Confining the equilibrium size of ¹A₁ in two electrons on five charges 3/4 (fan of three triangles)

Two electrons move in the continuum around fixed point charges: X(2), X(3), X(4) and X(5) follow each other at steps of 60° on a circle of radius R about X(1). In atomic units Ĥ = h₁ + h₂ + 1/r₁₂ + C/R, with h = −∇²/2 − (3/4)/r_X(1) − (3/4)/r_X(2) − (3/4)/r_X(3) − (3/4)/r_X(4) − (3/4)/r_X(5). Here C/R is the centres' exact repulsion, so C is 7·(9/16)/1 + 2·(9/16)/1.732 + (9/16)/2 ≈ 4.868. The point group is C2v, with X(1) at (0, 0, −0.35)R, X(2) at (0, 1.00, −0.35)R and X(3) at (0, 0.50, 0.52)R and the others placed by symmetry. E(R) is the lowest level in ¹A₁ (totally symmetric). Where is its minimum, with the shape held fixed?

Bounds are rounded outwards (lower ones down, upper ones up), C is rounded down in the bound for small R, and each chord's constant term comes from its rounded slope. Gaps and percentages come from the printed numbers, and the gaps are rounded up.

At each size, h is replaced by certified lower bounds on its levels, and 1/r₁₂ by the smaller (Q r₁₂ Q)⁻¹ on a set Q of orbital pairs. That is Bazley's lower bound on E, and it also gives a ρ below the next level. A normalized ψ of K correlated Gaussians gives the upper bound λ, with residual r = (Ĥ − λ)ψ. For a shift c that makes Ĥ + c positive, (Ĥ − E)(Ĥ − ρ)/(Ĥ + c) ≥ 0. This weighted form of Temple's inequality puts E within the gap μ(ρ + c)/(ρ − λ) of λ, for a certified μ ≥ ⟨r|(Ĥ + c)⁻¹|r⟩, rounded up far enough to cover the rounding of λ. An uncertified scan with a small basis locates the well and guides the choice of sizes. At R = 2.51, where ρ = −0.317 and c = 2.091:

K | λ | weighted gap
8 | −0.6942 | 0.0210·1.774/0.3772 ≤ 0.0988
16 | −0.7010 | 0.00755·1.774/0.3840 ≤ 0.0349
32 | −0.70355 | 0.00197·1.774/0.38655 ≤ 0.00905
64 | −0.70418 | 0.000325·1.774/0.38718 ≤ 0.00149
128 | −0.704291 | 5.20×10⁻⁵·1.774/0.387291 ≤ 0.000239
256 | −0.7043068 | 6.57×10⁻⁶·1.774/0.3873068 ≤ 0.0000301

The well's lowest upper bound is U = −0.7043068, at R = 2.51. Other sizes, each with its own c, can do with fewer Gaussians where they lie well above that:

R | Bazley | ρ | K | λ | weighted gap | best lower bound L | seconds
1 | −0.0981 | 1.088 | 8 | −0.0545 | 0.0175·4.82/1.1425 ≤ 0.0739 | −0.0981 | 9.2
1.95 | −0.6922 | −0.131 | 64 | −0.67514 | 0.000265·2.473/0.54414 ≤ 0.00121 | −0.67635 | 16
2.39 | −0.7156 | −0.289 | 256 | −0.7032912 | 6.78×10⁻⁶·1.825/0.4142912 ≤ 0.0000299 | −0.7033211 | 100
2.485 | −0.7161 | −0.311 | 256 | −0.7042485 | 7.05×10⁻⁶·1.78/0.3932485 ≤ 0.0000320 | −0.7042805 | 100
2.51 | −0.7157 | −0.317 | 256 | −0.7043068 | 6.57×10⁻⁶·1.774/0.3873068 ≤ 0.0000301 | −0.7043369 | 99
2.55 | −0.7152 | −0.325 | 256 | −0.7042500 | 7.13×10⁻⁶·1.756/0.3792500 ≤ 0.0000331 | −0.7042831 | 100
2.64 | −0.7139 | −0.343 | 256 | −0.7035206 | 6.93×10⁻⁶·1.723/0.3605206 ≤ 0.0000332 | −0.7035538 | 91
3.1 | −0.6993 | −0.410 | 128 | −0.691075 | 6.24×10⁻⁵·1.59/0.281075 ≤ 0.000353 | −0.691428 | 32
5.5 | −0.5980 | −0.510 | 16 | −0.5887 | 0.00944·1.675/0.0787 ≤ 0.2010 | −0.5980 | 10
12 | −0.5495 | −0.528 | 8 | −0.5458 | 0.00343·2.367/0.0178 ≤ 0.4562 | −0.5495 | 24
25 | −0.5554 | −0.546 | 8 | −0.542 | no bound | −0.5554 | 24
55 | −0.5594 | −0.555 | 8 | −0.548 | no bound | −0.5594 | 18

Scaling lengths by R turns R²Ĥ into a kinetic energy plus R times a fixed potential, so R²E is concave and lies above its chords. Between sizes a and b, R²(E − U) is therefore at least its own chord less |U|(R − a)(b − R). Give each size with L > U the reach w = R√((L − U)/|U|), rounded down. By Cauchy–Schwarz, E stays above U between two sizes whose reaches add up to more than the step between them:

R | L − U | w | w + next w, against the step
1 | 0.6062068 | 0.927 | 1.315 > 0.95
1.95 | 0.0279568 | 0.388 | 0.4774 > 0.44
2.39 | 0.0009857 | 0.0894 | 0.1045 > 0.095
2.485 | 0.0000263 | 0.0151 | —
2.51 | −0.0000301 | no reach | —
2.55 | 0.0000237 | 0.0147 | 0.101 > 0.09
2.64 | 0.0007530 | 0.0863 | 0.5053 > 0.46
3.1 | 0.0128788 | 0.419 | 2.549 > 2.4
5.5 | 0.1063068 | 2.13 | 7.75 > 6.5
12 | 0.1548068 | 5.62 | 17.02 > 13
25 | 0.1489068 | 11.4 | 36.3 > 30
55 | 0.1449068 | 24.9 | —

For small R, uniting the centres and dropping the electrons' repulsion (1s², charge 15/4) gives E ≥ −14.0625 + 4.8682/R, which is at least 2.16 up to R = 0.3. Its reach there is 0.604, and 1.531 > 0.7 joins it to R = 1. For large R, the lowest level of h is above −0.3360 at R = 55 and never falls on stretching (Lieb and Simon), so from there on E ≥ −0.6720 > U. Over all R, then, E is lowest between R = 2.485 and 2.55 (±1.3%). The chords there, rounded down to R²E ≥ 4.4281635 − 3.5320942R and 4.4861563 − 3.5551989R, keep E above −0.704338 and −0.704358, so that minimum is in [−0.704358, −0.7043068]. The minimum is between 0.1418068 and 0.141858 below separated centres with one 1s electron on a charge 3/4 and one 1s electron on another charge 3/4 (−9/32 − 9/32 = −0.5625), a depth known to ±0.018%. Other ways of breaking up, or of changing shape, may lie lower. Bazley's bounds alone first exceed U at R = 1.95 and 3.1, going outwards.